Intermediate Hamiltonians for the Hellmann pseudopotential

In the continuum in three dimensions, H = −½∇² + V(r) in atomic units, with V(r) = −1/r + 0.5e^(−r)/r. Bound the lowest level E with ℓ = 2, by splitting off a solvable Coulomb Hamiltonian H₀ and projecting the rest on N functions. Errors, in brackets, are relative to the binding energy.

Bounds are rounded outwards (lower ones down, upper ones up), and the Sturmians' κ and Z in the safe direction. Errors come from the printed numbers.

Write H = H₀ + W with W > 0. By Cauchy–Schwarz, W ≥ Σ|i⟩(B⁻¹)ᵢⱼ⟨j| for any N functions, where Bᵢⱼ = ⟨i|1/W|j⟩. Bazley takes H₀'s lowest eigenstates, so the levels are bounded below by those of an N×N matrix, but capped at the first level of H₀ that is left out. Ritz's upper bound uses ⟨i|W|j⟩ in place of B⁻¹. Integrals and eigenvalues are enclosed in interval arithmetic, and errors are measured from the middle of a validated node count's interval. The tables give that matrix's lowest eigenvalue, the cap, and the resulting bounds.

For ℓ = 2, −0.055337184 < E < −0.055337183, and the next level is between −0.031136 and −0.031135. The base potential −1.05/r leaves W = 0.05/r + 0.5e^(−r)/r. H₀'s levels begin −49/800, −441/12800 and −0.02205, and its first two reduced radial functions are r³e^(−7r/20) and (1 − 7r/80)r³e^(−21r/80). In the first, ⟨1/W⟩ ≈ 198.6028, whose inverse 0.00503518 replaces ⟨W⟩ ≈ 0.00611766. For N = 2, with normalized functions, B ≈ [[198.603, −65.3644], [−65.3644, 399.381]] and B⁻¹ ≈ [[0.00532183, 0.000870994], [0.000870994, 0.00264643]].
N | matrix's lowest | cap | lower | Ritz | lower, next level
1 | −0.056215 | −441/12800 | −0.05622 (1.6%) | −0.05513 (0.37%) | −0.0345 (11%)
2 | −0.055960 | −0.02205 | −0.05596 (1.1%) | −0.055243 (0.17%) | −0.03178 (2.1%)
3 | −0.055879 | −49/3200 | −0.05588 (0.98%) | −0.055266 (0.13%) | −0.03161 (1.5%)
4 | −0.055841 | −9/800 | −0.05585 (0.93%) | −0.055275 (0.11%) | −0.03156 (1.4%)
6 | −0.055806 | −49/7200 | −0.05581 (0.85%) | −0.055283 (0.098%) | −0.03151 (1.2%)

The deeper base −2.9/r, tuned for N = 6, has the levels −841/1800, −841/3200 and −0.1682. In its lowest state, ⟨1/W⟩ ≈ 1.88820, whose inverse 0.529605 replaces ⟨W⟩ ≈ 0.625429. For N = 2, with normalized functions, B ≈ [[1.888200, −0.6215328], [−0.6215328, 3.805883]] and B⁻¹ ≈ [[0.559692, 0.0914023], [0.0914023, 0.277678]].
N | matrix's lowest | cap | lower | Ritz | lower, next level
1 | 0.0624 | −841/3200 | −0.263 (375%) | 0.159 (387%) | −0.263 (745%)
2 | −0.04563 | −0.1682 | −0.169 (205%) | −0.0403 (27%) | −0.169 (443%)
3 | −0.054980 | −841/7200 | −0.1169 (111%) | −0.05464 (1.3%) | −0.1169 (275%)
4 | −0.05534273 | −841/9800 | −0.0859 (55%) | −0.055325 (0.022%) | −0.0859 (176%)
6 | −0.055343902 | −841/16200 | −0.0553440 (0.012%) | −0.0553280 (0.017%) | −0.0520 (67%)
The cap sets the lower bound on E at N = 1, 2, 3 and 4.

Bound Coulomb states are not complete, but the Sturmians Sₙ, which are r³ e^(−κr) times Laguerre polynomials orthonormal in the weight 1/r, are. With a base −Z/r, they make H₀ + ½κ² diagonal, with entries κ(n + 3) − Z for n = 0, 1, …. Projecting W on Sₙ/r then proves E ≥ −½κ² if that diagonal plus B⁻¹ is positive, and no omitted entry is negative. Any Z ≥ 1 keeps W positive, and Z is taken about as large as the omitted entries allow. The Ritz column uses its own κ, at which −½κ² is its result. For N = 1, κ = 0.332703 and Z = 1.33 give the entries −0.331891 and 0.000812, and B⁻¹ ≈ 0.3318924 lifts the first to 1.4×10⁻⁶. For N = 2, κ = 0.3326852 and Z = 1.66 give the entries −0.6619444, −0.3292592 and 0.003426. Then B ≈ [[1.510673091, −0.006520238987], [−0.006520238987, 1.504949660]], and the sum [[0.000024563, 0.0028680], [0.0028680, 0.33523]] has determinant 8.8×10⁻⁹.
N | κ | Z | lower | Sturmian Ritz | time
1 | 0.332703 | 1.33 | −0.0553457 (0.015%) | −0.0553296 (0.014%) | 80 ms
2 | 0.3326852 | 1.66 | −0.0553398 (0.0047%) | −0.0553326 (0.0083%) | 0.2 s
3 | 0.3326805 | 1.99 | −0.05533816 (0.0018%) | −0.0553345 (0.0048%) | 0.3 s
4 | 0.3326788 | 2.3 | −0.05533760 (0.00075%) | −0.0553357 (0.0027%) | 0.4 s
From below, two Sturmians beat the best result with six bound states.